A sum of squares for two coupled anharmonic coordinates

(a) A particle in two dimensions has H = −∇² + V with V = x⁴/2 − 2x²y² + 4y⁴ (ħ²/2m = 1). E₀ is its lowest energy. Enclose E₀ between a sum of squares and a Gaussian.
(b) As in (a), with V = 4x⁴ − 2x²y² + 4y⁴.
(c) As in (a), with V = 9x⁴ − 2x²y² + 4y⁴.

Bounds are rounded outwards (lower ones down, upper ones up). Gaps and percentages come from the rounded numbers as printed.

(a) For any real vector field W, H = ΣAᵢ†Aᵢ + U with Aᵢ = ∂ᵢ + Wᵢ and U = V + div W − |W|². So E₀ ≥ min U.

W = (x/2, y/2) has div W = 1 and |W|² = x²/4 + y²/4, so
  U = x⁴/2 − 2x²y² + 4y⁴ − x²/4 − y²/4 + 1
    = (1/2)(x² − 2y² − 1/4)² + 2(y² − 3/16)² + 115/128
and E₀ ≥ 115/128 > 0.89.

W = (x/2, y) has div W = 3/2 and |W|² = x²/4 + y², so
  U = x⁴/2 − 2x²y² + 4y⁴ − x²/4 − y² + 3/2
    = (1/2)(x² − 2y² − 1/4)² + 2(y² − 3/8)² + 19/16
and E₀ ≥ 19/16 > 1.18.

Upper bound. Let ψ² be Gaussian with variances (α, β) and mean 0, so that its kinetic energy is 1/(4α) + 1/(4β). Here ⟨V⟩ = 3α²/2 − 2αβ + 12β². With α = 1/2 and β = 1/4, E₀ ≤ (1/2 + 1) + (3/8 − 1/4 + 3/4) = 19/8 < 2.38.

So 1.18 ≤ E₀ ≤ 2.38, a gap of 53% of the zero-point energy. Numerically (uncertified) E₀ ≈ 2.274. On the same scale the lower bounds 0.89 and 1.18 miss it by 61% and 48%, and the upper by 4.7%.

(b) W = (3x/2, 3y/2) has div W = 3 and |W|² = 9x²/4 + 9y²/4, so
  U = 4x⁴ − 2x²y² + 4y⁴ − 9x²/4 − 9y²/4 + 3
    = 4(x² − y²/4 − 9/32)² + (15/4)(y² − 3/8)² + 69/32
and E₀ ≥ 69/32 > 2.15.

Upper bound. Here ⟨V⟩ = 12α² − 2αβ + 12β². With α = 1/4 and β = 1/4, E₀ ≤ (1 + 1) + (3/4 − 1/8 + 3/4) = 27/8 < 3.38.

So 2.15 ≤ E₀ ≤ 3.38, a gap of 38% of the zero-point energy. Numerically (uncertified) E₀ ≈ 3.257. On the same scale the lower bound misses it by 34%, and the upper by 3.8%.

(c) W = (3x/2, 3y/2) has div W = 3 and |W|² = 9x²/4 + 9y²/4, so
  U = 9x⁴ − 2x²y² + 4y⁴ − 9x²/4 − 9y²/4 + 3
    = 9(x² − y²/9 − 1/8)² + (35/9)(y² − 9/28)² + 1101/448
and E₀ ≥ 1101/448 > 2.45.

Upper bound. Here ⟨V⟩ = 27α² − 2αβ + 12β². With α = 1/6 and β = 1/4, E₀ ≤ (3/2 + 1) + (3/4 − 1/12 + 3/4) = 47/12 < 3.92.

So 2.45 ≤ E₀ ≤ 3.92, a gap of 39% of the zero-point energy. Numerically (uncertified) E₀ ≈ 3.807. On the same scale the lower bound misses it by 36%, and the upper by 3.0%.